Relaxation rate of a birth–death process with stimulated and spontaneous emission

A count n = 0, 1, 2, … rises by one at rate b(n) = (n + 1) (stimulated and spontaneous emission) and falls by one at rate d(n) = 0.1n(n + 6) (recombination with an excess partner). Bound the generator's gap Δ, with no cut-off on n.

Bounds are rounded outwards (lower ones down, upper ones up), and the constant B in Hardy's inequality is rounded up. Percentages come from the printed bounds.

For any observable f, the differences f(n+1) − f(n) decay under a tridiagonal matrix whose row n is −d(n), a(n) = b(n) + d(n+1), −b(n+1). Constants drop out, so its lowest level is Δ. A positive trial vector with successive ratios v(n) gives Chen's Barta-type bound Δ ≥ inf κ(n), κ = a(n) − d(n)/v(n−1) − b(n+1)v(n).
With v = 1, κ = 0.2n − 0.3, and runs −0.3, −0.1, 0.1, 0.3, 0.5, 0.7, …. Its least value is at n = 0, and gives no bound.

From π(n+1)/π(n) = b(n)/d(n+1), the equilibrium π runs 0.0676, 0.0966, 0.1207, 0.1341, 0.1341, 0.1219, 0.1016, 0.0782, 0.0558, 0.0372, 0.0233, 0.0137, 0.0076, 0.0040, 0.0020, …, with median 4. Hardy's inequality gives Δ ≥ 1/(4B), where B is the largest product of a tail's probability and the resistance Σ1/(πb) between it and the median. From the unrounded π, the largest on each side are 0.0676 × 24.6 for n ≤ 0 and 0.223 × 4.26 for n ≥ 7. So Δ ≥ 1/(4 × 1.67) ≥ 0.149.

To force κ ≥ x, take p(n) = b(n+1)v(n) from the pivots p(n) = a(n) − x − b(n)d(n)/p(n−1):
n | b | d | a | p at x = 0.47, rounded down | at 0.48, up
0 | 1 | 0 | 1.7 | 1.23 | 1.22
1 | 2 | 0.7 | 3.6 | 1.991 | 1.973
2 | 3 | 1.6 | 5.7 | 2.819 | 2.788
3 | 4 | 2.7 | 8 | 3.698 | 3.647
4 | 5 | 4 | 10.5 | 4.621 | 4.537
5 | 6 | 5.5 | 13.2 | 5.588 | 5.447
6 | 7 | 7.2 | 16.1 | 6.61 | 6.368
7 | 8 | 9.1 | 19.2 | 7.716 | 7.288
8 | 9 | 11.2 | 22.5 | 8.966 | 8.19
9 | 10 | 13.5 | 26 | 10.47 | 9.037
10 | 11 | 16 | 29.7 | 12.42 | 9.745
11 | 12 | 18.7 | 33.6 | – | 10.1
12 | 13 | 21.6 | 37.7 | – | 9.419
13 | 14 | 24.7 | 42 | – | 4.807
14 | 15 | 28 | 46.5 | – | −41.35
As p(10) ≥ b(11), continue with v = 1. Then κ(11 + j) − 0.47 ≥ 0.2j + 1.43 ≥ 0, so Δ ≥ 0.47. The pivot −41.35 shows that a finite block has a level at or below 0.48, so Δ ≤ 0.48.

The same two tests, with x optimized:
pivots kept | tail v | Δ ≥ | Δ ≤ | width over the best upper bound | seconds
3 | 1 | none | 0.886 | – | 0.02
6 | 1 | 0.318 | 0.601 | 59% | 0.02
9 | 1 | 0.452 | 0.512 | 13% | 0.02
12 | 1 | 0.4756 | 0.4844 | 1.8% | 0.02
15 | 1 | 0.47803 | 0.47897 | 0.20% | 0.02
18 | 1 | 0.478226 | 0.478293 | 0.014% | 0.02
21 | 1 | 0.478236 | 0.478240 | <0.001% | 0.02

So 0.478236 ≤ Δ ≤ 0.478240, a width of under 0.001% of the upper bound. Hardy reaches 31% of that bound. The test function n has ⟨b⟩/Var n ≈ 5.41/8.21, about 1.38 times that bound (uncertified).